Relaxation rate of a kinetically constrained three-state chain

In equilibrium the sites of an infinite chain independently hold 0, 1 or 2, with probabilities 1/4, 1/2 and 1/4. Site i is redrawn at rate 1 in the surroundings 0·0, 0·1, 1·1, 1·2, 2·1 and at rate 2 in the surroundings 2·0 (the dot is site i), and is frozen otherwise. Bound the generator's gap Δ.

All bounds are rounded outwards (lower ones down, upper ones up). The percentage width comes from the printed bounds.

Minus the generator is H = Σhᵢ, where hᵢ = g(1 − average over site i), and the rate g depends on the context, which is written with a dot for that site. A site with 1 on its right is always mobile, so that string can spread to free any site, and only constants are invariant.

On 2 free sites (in parentheses) between fixed ones, the slowest blocks of H are
0(00,01,02,10,11,20,21,22)0 (and 1 more with this spectrum): [[6,−2,−1,−2,0,−1,0,0], [−1,5,−1,0,−2,0,−1,0], [−1,−2,3,0,0,0,0,0], [−1,0,0,2,0,−1,0,0], [0,−1,0,0,2,0,−1,0], [−1,0,0,−2,0,9,−4,−2], [0,−1,0,0,−2,−2,7,−2], [0,0,0,0,0,−2,−4,6]]/4, characteristic polynomial x(4x − 3)(4x³ − 17x² + 21x − 7)(4x³ − 20x² + 27x − 7), eigenvalues 0, 0.338, 0.538, 3/4, 1.42, …
0(00,01,10,11,12,20,21)2 (and 1 more with this spectrum): [[3,0,−2,0,0,−1,0], [0,3,0,−2,0,0,−1], [−1,0,5,−2,−1,−1,0], [0,−1,−1,4,−1,0,−1], [0,0,−1,−2,3,0,0], [−1,0,−2,0,0,3,0], [0,−1,0,−2,0,0,3]]/4, characteristic polynomial x(x − 1)²(8x² − 16x + 7)(2x² − 4x + 1), eigenvalues 0, (2 − √2)/2, (4 − √2)/4, 1 (×2), (4 + √2)/4, …

Upper bounds. A test function Σₓe^(ikx)uₓ gives Δ ≤ f/S, its Dirichlet form over its variance, per site. Below, [w] is 1 where the string w occurs and 0 elsewhere. For u = [222] at k = 0, f sums probability × rate × |change|² over one direction of each move that contributes: 1(2→0)22 1/128 × 1/4 × 1; 1(2→1)22 1/128 × 1/2 × 1; 22(2→0)0 1/256 × 1/2 × 1; 22(2→0)1 1/128 × 1/4 × 1; 22(2→1)0 1/256 × 1 × 1; 22(2→1)1 1/128 × 1/2 × 1. S is the Fourier sum of the covariances at all distances. The best few distinct bounds from each length of string, with k the best multiple of π/2 or π/3 for each u:
u | mean | covariance at distance 0, 1, … | k | S | f | Δ ≤
[0] | 1/4 | 3/16 | 0 | 3/16 | 39/256 | 13/16
[10] | 1/8 | 7/64, −1/64 | π | 9/64 | 15/128 | 5/6
[22] | 1/16 | 15/256, 3/256 | 0 | 21/256 | 9/128 | 6/7
[100] | 1/32 | 31/1024, −1/1024, −1/1024 | π | 31/1024 | 7/256 | 28/31
[222] | 1/64 | 63/4096, 15/4096, 3/4096 | 0 | 99/4096 | 9/512 | 8/11
Optimizing u on 1, 2, 3, 4, 5 sites (2, 6, 18, 54, 162 parameters, 0.1 s) gives Δ ≤ 13/16, 0.671, 0.485, 0.423, 0.389 at k = 0.

Lower bounds. Let εₘ be the least nonzero level of m consecutive terms with the worst fixed boundary. Terms more than 1 apart commute, so their products are ≥ 0, and ‖h‖ ≤ 2. Squaring the block and adding its translates, as Knabe did, then gives Δ ≥ (mεₘ − 2)/(m − 1), which no length below makes positive. More flexibly, a semidefinite program makes Σᵢⱼhᵢhⱼ/(m − |i − j|) − γΣhᵢ/m + Y⊗1 − 1⊗Y ≥ 0 on the block, where Y acts on the excited states of m − 1 terms, within each class of strings that they connect. Over all translates Y cancels and only distant products are missing, so H² ≥ γH and Δ ≥ γ.
m | largest matrix | εₘ ≥ | that boundary | unknowns in Y | γ | seconds
2 | 9 | 0.2928 | 0…2 | 18 | fails (≈ −0.26) | 0.03
3 | 27 | 0.1246 | 0…0 | 255 | 0.0138 | 0.1
4 | 81 | 0.1195 | 1…2 | 2934 | 0.0586 | 8
5 | 243 | 0.1006 | 1…2 | – | not run | 0.3

What mattered at m = 3. Each version of that inequality is limited by a worst block state (uncertified), whose products at distance 0, 1, … add up to about the best γ, in units of its energy. With Y = 0 it has 24, 52, 24% of its energy on successive terms, whereas Y forces equal shares.
version | % of its energy in the leading contexts | products by distance | γ
Y = 0 | 2·0: 31, 0·0: 27, 2·1: 20, 1·2: 13, the rest: 9 | 1.304, −1.744, 0.028 | none
no products beyond distance 1 | 1·2: 35, 2·0: 21, 0·0: 19, 2·1: 10, the rest: 15 | 1.204, −1.361 | none
full | 1·2: 46, 0·0: 15, 2·0: 14, 0·1: 13, the rest: 12 | 1.1396, −1.1856, 0.0599 | 0.0138

So 0.0586 ≤ Δ ≤ 0.389, a width of 85% of the upper bound.